The best shape of cluster for the infinite-U Hubbard model on the tetragonal lattice at n = 1/4

Spin-½ electrons move on an infinite three-dimensional lattice, and the operators c are projected so that no site is doubly occupied. The bond vectors, in the lattice basis, are of two types:
  α (in the layers): (1,0,0), (0,1,0), with t = 1
  β (between layers): (0,0,1), with t = 0.3
Each site has six bonds.

  H = −Σ_bonds t T_ij,

with T_ij = Σ_σ (c†_iσ c_jσ + h.c.) and n_i = n_i↑ + n_i↓. There are n = 1/4 electrons per site, and e is the ground-state energy per site.

Which of these clusters of eight sites gives the highest lower bound on e? Sites are named by position, so 100 is the site at (1,0,0).
  (a) 003 010 011 012 013 014 023 113
  (b) 000 001 010 110 111 200 210 220
  (c) 021 101 111 120 121 122 131 221
  (d) 011 021 110 111 201 211 221 311
  (e) 001 010 011 021 101 111 112 201
  (f) 010 011 020 021 100 110 200 210
  (g) 001 010 011 020 101 110 111 120
  (h) 001 010 011 021 101 110 111 121
  (i) 000 001 010 011 100 101 110 111

Bounds are rounded outwards (lower ones down, upper ones up). Gaps come from the printed numbers.

Averaging a ground state over the lattice's symmetries keeps its energy and gives equivalent terms equal means. So if a cluster operator h has the same total coefficient, for each type of term, as one cell of H − μ Σ n_i, then e − 0.25μ = ⟨h⟩, which is at least the lowest level λ of h over all sectors of particle number and Sᶻ. Each bound has its own best μ, and a cluster's means refer to a mixture of the lowest states of h with the right density. A cell has two α bonds and one β bond, so with the sites numbered as listed, equal weights are:
cluster | bonds | shape | weight of a bond (α, β) | of a site
(a) | α 15 57 58, β 23 34 45 56 | tree | 2/3, 1/4 | 1/8
(b) | α 13 34 47 67 78, β 12 45 | tree | 2/5, 1/2 | 1/8
(c) | α 15 23 35 57 58, β 45 56 | tree | 2/5, 1/2 | 1/8
(d) | α 12 14 46 56 67 68, β 34 | tree | 1/3, 1 | 1/8
(e) | α 13 15 34 36 56 58, β 23 67 | 4-ring, four dangling sites | 1/3, 1/2 | 1/8
(f) | α 13 16 24 56 57 68 78, β 12 34 | two 4-rings | 2/7, 1/2 | 1/8
(g) | α 13 15 24 26 37 48 57 68, β 23 67 | three 4-rings | 1/4, 1/2 | 1/8
(h) | α 13 15 26 34 37 48 57 78, β 23 67 | three 4-rings | 1/4, 1/2 | 1/8
(i) | α 13 15 24 26 37 48 57 68, β 12 34 56 78 | six 4-rings | 1/4, 1/4 | 1/8

Upper bounds come from trial states. Uncorrelated sites, filled at random, have energy 0. A Fermi sea with one fixed spin direction on each site (a net spin of 0.12 per site) gives e ≤ −0.6669. Separate rods holding 5/9 of the bonds, in matrix-product states of bond dimension 50, give e ≤ −0.6445. A gap is the distance from a lower bound to −0.6669, relative to the energy 0.6669 gained over the uncorrelated sites.

Each bound is at its best μ. N lists the particle numbers in one optimal mixture, with uncertified probabilities.
cluster | equal weights | optimized weights | gap | N | seconds
(a) | −1.3508 | −1.0524 | 58% | 1 (0.223), 2 (0.579), 3 (0.174), 4 (0.024) | 0.4
(b) | −1.2592 | −1.0296 | 54% | 1 (0.024), 2 (0.952), 3 (0.024) | 0.5
(c) | −1.2294 | −1.0025 | 50% | 2 | 0.4
(d) | −1.1815 | −1.0158 | 52% | 2 (0.99), others (0.01) | 0.4
(e) | −1.2132 | −1.0144 | 52% | 2 | 0.6
(f) | −1.0750 | −1.0273 | 54% | 2 | 0.7
(g) | −1.0556 | −1.0491 | 57% | 2 | 0.3
(h) | −1.0552 | −1.0068 | 51% | 2 | 0.3
(i) | −1.0490 | −1.0490 | 57% | 2 | 0.3

Cluster (c) is best after optimization, while with equal weights (i) is best. More bonds do not settle it: (i) has 12, against 7 in (c). Reweighting helps (a) most, by 0.2984.

The weights of (a), at μ = −2.9, round to
  h = −2(T_15 + T_57 + T_58)/3 − 0.15 T_45 − 0.15 T_56 + 1.09(n_1 + n_7 + n_8)/3 + 0.05 n_4 + 1.72 n_5 + 0.04 n_6.
With 0, 1, 2, … electrons the lowest levels are about 0.00, −0.328, −0.328, −0.328, −0.327, −0.25, −0.01, 0.50, 2.90. The proved minimum gives e ≥ −0.3284 − 2.9 × 0.25 = −1.0534. A separate certificate, not shown, has less rounded coefficients, and its own minimum over all particle numbers gives −1.0524.

The weights of (h), at μ = −2.5, round to
  h = −1.19(T_13 + T_34 + T_57 + T_78)/4 − 0.24(T_15 + T_48)/2 + 0.01 T_26 − 0.58 T_37 − 0.3(T_23 + T_67)/2 + 0.8(n_1 + n_4 + n_5 + n_8)/4 + 0.02(n_2 + n_6)/2 + 1.68(n_3 + n_7)/2.
The levels are about 0.00, −0.29, −0.382, −0.374, −0.31, −0.09, 0.21, 0.92, 2.50. The proved minimum gives e ≥ −0.3819 − 2.5 × 0.25 = −1.0069. A separate certificate with less rounded coefficients gives −1.0068.

For (c), at μ = −2.51, h is the sum over rows of the coefficient times the average of the operators.
operators | equal share | mean at equal shares (uncertified) | optimized coefficient, rounded
T_ij on α bonds, total −2:
  T_15, T_57, T_58 | 3/5 | 0.54 | −1.25
  T_23 | 1/5 | 0.81 | −0.17
  T_35 | 1/5 | 0.46 | −0.58
n_i, total 2.51:
  n_1, n_7, n_8 | 3/8 | 0.19 | 0.56
  n_2 | 1/8 | 0.39 | 0.06
  n_3 | 1/8 | 0.47 | 0.44
  n_4, n_6 | 1/4 | 0.04 | 0.05
  n_5 | 1/8 | 0.49 | 1.4
The terms that leave no choice add −0.3(T_45 + T_56)/2.
The levels are about 0.00, −0.30, −0.375, −0.340, −0.29, −0.16, 0.12, 0.56, 2.51. The proved minimum gives e ≥ −0.3751 − 2.51 × 0.25 = −1.0026. A separate certificate with less rounded coefficients gives −1.0025. Equal weights let ⟨n_5⟩ exceed ⟨n_4⟩ by 0.45, and the optimum brings both to about 0.25.

The gap 0.3356 of (c) splits among the terms of H by the difference of their uncertified means:
term | coefficient per site | mean in the bound | in the best trial state | part of the gap
T_ij on α bonds | −2 | 0.442 | 0.322 | 0.240
T_ij on β bonds | −0.3 | 0.393 | 0.074 | 0.096

Two shapes can share H, each adding its own λ. Pairing (c) with (a), (b), (d), (e), (f), (g), (h) or (i) gains nothing at this precision.

Result: −1.0025 ≤ e ≤ −0.6669, a gap of 50%. The lower bound comes from the separate certificate for cluster (c).